Spin conditions in density-matrix bounds: 3-hydroxycyclopropene (C₃H₄O) with C3–O at 2.4 Å, (6e, 6o)

The model geometry is C1, with these bond lengths in Å: C1–C2 1.30; C1–C3 1.49; C2–C3 1.49; C3–O 1.40; C1–H1 1.06; C2–H2 1.06; C3–H3 1.09; O–H4 0.96. Angles: O–C3–C1 120°, H3–C3–C1 121°, H1–C1–C3 146°, H2–C2–C3 145°, H4–O–C3 110°. Dihedrals: O–C3–C1–C2 −104°, C2–C3–C1–H1 177°, H3–C3–C1–C2 107°, H2–C2–C3–C1 −177°, H4–O–C3–C1 −77°. From there C3–O is set to 2.4 Å, the pieces moving rigidly. H is the Coulomb Hamiltonian of 6 electrons in the 6 natural orbitals of a CASSCF/6-31G solution, averaged equally over triplet and singlet, with 12 inner orbitals kept full. This finite model is defined by its integrals in double precision, and its lower bounds say nothing about the continuum.

Orbitals (main atomic weights):
1: σ(C2–H2); H2 1s 42%, C2 2p 34%
2: mixed; C1 2p 44%, C2 2p 44%
3: σ(C3–O); O 2p 59%, C3 2p 28%
4: σ*(C3–O); O 2p 41%, C3 2p 39%
5: mixed; C2 2p 50%, C1 2p 50%
6: σ*(C2–H2); H2 1s 55%, C2 2s 23%

The determinant Φ with occupations |221100⟩ and unpaired spins up lies at −190.4696 hartree. E is H's lowest triplet eigenvalue, in millihartree (mEh) from there, and −E will be called the correlation energy. How much does each way of imposing the spin tighten the lower bound, and can the bounds order the triplet and the singlet of this H?

Energy bounds are rounded outwards (lower ones down, upper ones up). The gaps and percentages that follow come from the printed numbers.

⟨H⟩ is linear in the one- and two-electron density matrices (the moments), so its minimum under conditions that every state obeys is a lower bound, here certified in interval arithmetic. The minimizing moments are called the optimum. With annihilators a, occupations n = a†a and their total N, ⟨B†B⟩ ≥ 0 for any linear combination B of monomials aa (D), a†a† (Q) or a†a (G). For aaa (T1) or a†aa (T2), the three-electron terms cancel in ⟨B†B + BB†⟩ ≥ 0. T2′ is ⟨B†B + CC†⟩ ≥ 0, where C is of type a†aa and B adds single annihilators to it.

Full CI (189 triplet functions) gives a state Ψ with the leading weights |221100⟩ 0.949, |201120⟩ 0.033, |021102⟩ 0.0070, |211020⟩ 0.0041, |210120⟩ 0.0035, |111111⟩ 0.0020 and occupations 1.982, 1.923, 0.996, 0.996, 0.085, 0.017. Ψ proves E ≤ −46.487 and is numerically exact, so a lower bound's gap to that is its own slack. The lowest singlet (led by |222000⟩ 0.757, |220200⟩ 0.191) is at most −86.890, the lowest quintet (led by |211110⟩ 0.988, |011112⟩ 0.0076) is at most 170.6 and the lowest septet (led by |111111⟩ 1.00) is at most 906.8.

With only ⟨X(N − 6)⟩ = 0, for X = 1 or a†a, every spin is admitted, so the singlet caps the bound at −86.890. ⟨X(S_z − 1)⟩ = 0 admits every S ≥ 1. ⟨S²⟩ = 2 on spin-averaged moments admits mixtures, such as 2/3 singlet and 1/3 quintet (2/3×0 + 1/3×6 = 2). Those trial states give 2/3×(−86.890) + 1/3×170.6 ≈ −1.1, which is above E, so this mixture does no harm. One can also fix ⟨S²⟩ together with any S_z of the triplet. In the top component, S_z = 1, which is Ψ's and has 4 ↑ and 2 ↓ electrons, ⟨S₋S₊⟩ = 2 − 1×2 = 0, so ⟨XS₊⟩ = 0 as well.

Lower bounds on E, with gaps over the correlation energy (– was not run):
imposed | moments | DQG | DQG+T1 | DQG+T1+T2′ | seconds | ⟨S²⟩ at DQG
no spin | 372 | −91.7 (97%) | −87.3 (88%) | −87.0 (87%) | 0.08/0.2/1.1 | 0.02
S², averaged | 372 | −53.50 (15%) | −46.829 (0.74%) | −46.548 (0.13%) | 0.08/0.2/1.2 | 2.00
S_z = 1 alone | 948 | −48.428 (4.2%) | −46.554 (0.14%) | – | 0.6/1.0 | 2.00
S², S_z = 0 | 948 | −53.21 (14%) | −46.770 (0.61%) | – | 0.6/0.9 | 2.00
S², S_z = 1, S₊ | 948 | −48.402 (4.1%) | −46.552 (0.14%) | −46.490 (0.0065%) | 0.7/1.0/6.9 | 2.00

The top component closes 73% of the averaged DQG gap. In a true triplet, the projection theorem gives that component's n↑, n↓ = n/2 ± 1/2 ⟨s·S⟩ for an orbital with occupation n and spin s. At the DQG optima (uncertified):
orbital | n↑, n↓ in Ψ | top component | averaged n | averaged ⟨s·S⟩ | implied n↑, n↓
1 | 0.991, 0.991 | 0.991, 0.990 | 1.977 | 0.011 | 0.994, 0.983
2 | 0.966, 0.957 | 0.965, 0.956 | 1.903 | 0.035 | 0.969, 0.934
3 | 0.996, 0.000 | 0.996, 0.001 | 1.061 | 0.951 | 1.006, 0.055
4 | 0.996, 0.001 | 0.995, 0.001 | 0.933 | 0.942 | 0.938, −0.005
5 | 0.042, 0.042 | 0.044, 0.043 | 0.105 | 0.050 | 0.078, 0.028
6 | 0.009, 0.009 | 0.009, 0.009 | 0.022 | 0.012 | 0.017, 0.005
No triplet has n₃↑ = 1.006 or n₄↓ = −0.005.

Even in the top component, the DQG optimum violates T1, for example on orbitals 1 [σ(C2–H2)], 2, 5 [mixed] and 6 [σ*(C2–H2)]. Take B₁ = a₆↓a₆↑a₂↓ and B₂ = a₆↓a₅↑a₁↓ (braces are anticommutators).
rounded mean of | Ψ | DQG
{B₁†, B₁} = n₂↓n₆↑n₆↓ + (1−n₂↓)(1−n₆↑)(1−n₆↓) = 1 − n₂↓ − n₆↑ − n₆↓ + n₂↓n₆↑ + n₂↓n₆↓ + n₆↑n₆↓ | 0.0482 | 0.0483
{B₂†, B₂} = n₁↓n₅↑n₆↓ + (1−n₁↓)(1−n₅↑)(1−n₆↓) | 0.0011 | 0.0000
{B₁†, B₂} = [n₆↓ + (1−n₆↓)]a†₂↓a†₆↑a₅↑a₁↓ = a†₂↓a†₆↑a₅↑a₁↓ | 0.0066 | 0.0077
In the last column B₂ has a mean square of about zero, which by Cauchy–Schwarz leaves no room for such a cross term. For B = B₁ − 4B₂, ⟨B†B + BB†⟩ = 0.0483 + 16×0.0000 − 8×0.0077 = −0.0133, against 0.0130 in Ψ. Alone, this 2×2 block gives E ≥ −48.214, closing 9.8% of the gap.

There too, the DQG optimum violates T2, for example on orbitals 1 [σ(C2–H2)], 2, 5 [mixed] and 6 [σ*(C2–H2)]. Take B₁ = a†₁↑a₆↑a₂↓ and B₂ = a†₁↑a₅↑a₁↓.
rounded mean of | Ψ | DQG
{B₁†, B₁} = (1−n₁↑)n₂↓n₆↑ + n₁↑(1−n₂↓)(1−n₆↑) = n₁↑ − n₁↑n₂↓ − n₁↑n₆↑ + n₂↓n₆↑ | 0.0482 | 0.0482
{B₂†, B₂} = (1−n₁↑)n₁↓n₅↑ + n₁↑(1−n₁↓)(1−n₅↑) | 0.0011 | 0.0000
{B₁†, B₂} = [(1−n₁↑) + n₁↑]a†₂↓a†₆↑a₅↑a₁↓ = a†₂↓a†₆↑a₅↑a₁↓ | 0.0066 | 0.0077
In the last column B₂ has a mean square of about zero, which by Cauchy–Schwarz leaves no room for such a cross term. For B = B₁ − 4B₂, ⟨B†B + BB†⟩ = 0.0482 + 16×0.0000 − 8×0.0077 = −0.0134, against 0.0130 in Ψ. Alone, this 2×2 block gives E ≥ −48.365, closing 1.9% of the gap.

With averaged moments, the DQG optimum violates T1, for example on orbitals 2 [mixed], 3 [σ(C3–O)] and 5 [mixed]. For B = a₅↑a₃↓a₂↑, {B†, B} = n₂↑n₃↓n₅↑ + (1−n₂↑)(1−n₃↓)(1−n₅↑) = 1 − n₂↑ − n₃↓ − n₅↑ + n₂↑n₃↓ + n₂↑n₅↑ + n₃↓n₅↑ has the mean 0.001 in the averaged Ψ, but −0.012 in that optimum.

The singlet is bounded with averaged moments and ⟨S²⟩ = 0. With the top component's bounds and the two trial energies, that encloses its height above the triplet.
conditions | singlet ≥ | at least | at most
DQG | −91.07 | −91.07 − (−46.487) = −44.583 | −86.890 − (−48.402) = −38.488
DQG+T1 | −87.200 | −87.200 − (−46.487) = −40.713 | −86.890 − (−46.552) = −40.338
DQG+T1+T2′ | −86.925 | −86.925 − (−46.487) = −40.438 | −86.890 − (−46.490) = −40.400
DQG proves that the singlet is the lower of the two in these orbitals, and the last rung pins the splitting to a width of 0.038, or 0.094% of the trial energies' difference.